Ground-state energy of a 3:2 mixture of point ions with Z = 1 and 5 in 3 dimensions

Classical point ions of the species P and Q, with charges Z = 1 and 5, fill space in the proportions 3:2. The pair energy is Z_i Z_j/r. A rigid background of charge density −1 neutralizes them, so a formula unit takes the volume 13. Bound E₀, the infimum of the energy per formula unit P₃Q₂ over all periodic arrangements, with any cell.

Bounds are rounded outwards (lower ones down, upper ones up). Gaps and other differences come from the printed bounds.

Spread each charge over a ball of radius a. That can only lower the repulsions, and the smeared system's field energy is nonnegative. Undoing the self-energy and the change in the background's attraction leaves −3Z²/(5a) − 2πZa²/5 per particle (Onsager, Lieb and Narnhofer). With one radius for all, the best volume is ΣZ²/ΣZ = 53/13, so a = 0.9910 and E₀ ≥ −48.14 (bounds use the unrounded a). It's better to let each cover just the background that it neutralizes, which gives −0.9Z²/a:
species | a | bound per particle | number
P | 0.62035 | −1.45080 | 3
Q | 1.0608 | −21.21072 | 2
The sum is E₀ ≥ −46.774.

Neutral crystals can coexist as thick slabs, and their energies add. The table gives Ewald energies per particle. It has the pure crystals and the best compounds tried (overall or for this composition), whose free parameters are tuned within a range.
formula | structure type | if unmixed | change | value, at most
P | bcc | – | – | −1.444230
Q | bcc | – | – | −21.114781
PQ | rock salt | −11.279506 | 0.0034 | −11.276112
P₂Q | AlB₂ (c/a = 1.03) | −8.001080 | −0.024 | −8.025538
P₅Q | CaCu₅ (c/a = 0.75) | −4.722655 | 0.0015 | −4.721158
P₁₃Q | NaZn₁₃ | −2.849269 | −0.0060 | −2.855262
The lowest combination with the right composition is (1/2) Q + (3/2) P₂Q, with E ≤ −46.6723. Here P₂Q is P6/mmm with a = 1.988 and c/a = 1.028, Q at (0, 0, 0), P at (1/3, 2/3, 1/2). This state is 0.1017 above the better smearing bound. Overlaps account (from unrounded values) for 0.3% (P–P), 10.0% (P–Q) and 17.7% (Q–Q), and field energy for the rest.

More generally, replace each pair energy by a smooth h_ij(r) that is no larger. If the matrix of Fourier transforms ĥ_ij(k) is positive semidefinite, the sum of h over all pairs and self-pairs is a sum of squares over k, so keeping k = 0 alone gives E₀ ≥ [Σ n_i n_j ∫(h_ij − v_ij)/13 − Σ n_i h_ii(0)]/2, where n = 3, 2 and v_ij is the true pair energy. A semidefinite program takes h_ij as a Gaussian-smoothed pair energy plus a polynomial in r² times a Gaussian, and interval arithmetic verifies it. Its dual is the relaxed optimum, a set of neighbour shells (uncertified, and counted only above 0.02 neighbours) that no crystal need have. The uniform balls aren't among these functions, which is why a low degree can do worse. The table has the nearest shell of each kind of pair. Gaps are relative to the size of the upper bound.
method | P around P | Q around P | Q around Q | lower bound | gap | seconds (per Gaussian width)
one radius | – | – | – | −48.14 | 3.1% | –
own radii | – | – | – | −46.774 | 0.22% | –
degree 3 | 10.4 at 1.20 | 4.17 at 1.60 | 13.8 at 2.03 | −46.915 | 0.52% | 0.8
degree 7 | 3.58 at 1.14 | 6.1 at 1.56 | 9.62 at 1.98 | −46.7354 | 0.14% | 0.8
degree 15 | 2.42 at 1.13 | 6.48 at 1.55 | 8.96 at 1.97 | −46.7120 | 0.085% | 1.7
degree 25 | 2.48 at 1.13 | 6.44 at 1.55 | 8.98 at 1.97 | −46.7117 | 0.084% | 2.8
So −46.7117 ≤ E₀ ≤ −46.6723. For comparison, Q has 8 Q around Q at 1.87; P₂Q has 3 P around P at 1.15, 6 Q around P at 1.54 and 6 Q around Q at 1.99.

Do the species mix? For one species with Z = 1 at density 1, the same method proves an energy ε of at least −1.448107 per particle. By scaling, a fully separated state, whatever its crystals, has E ≥ Σ n Z^(5/3) ε ≥ −46.6873, and the pure crystals above give E ≤ −46.5622. No trial state here is below −46.6873, so the bounds only show that mixing saves at most 0.1495 per formula unit.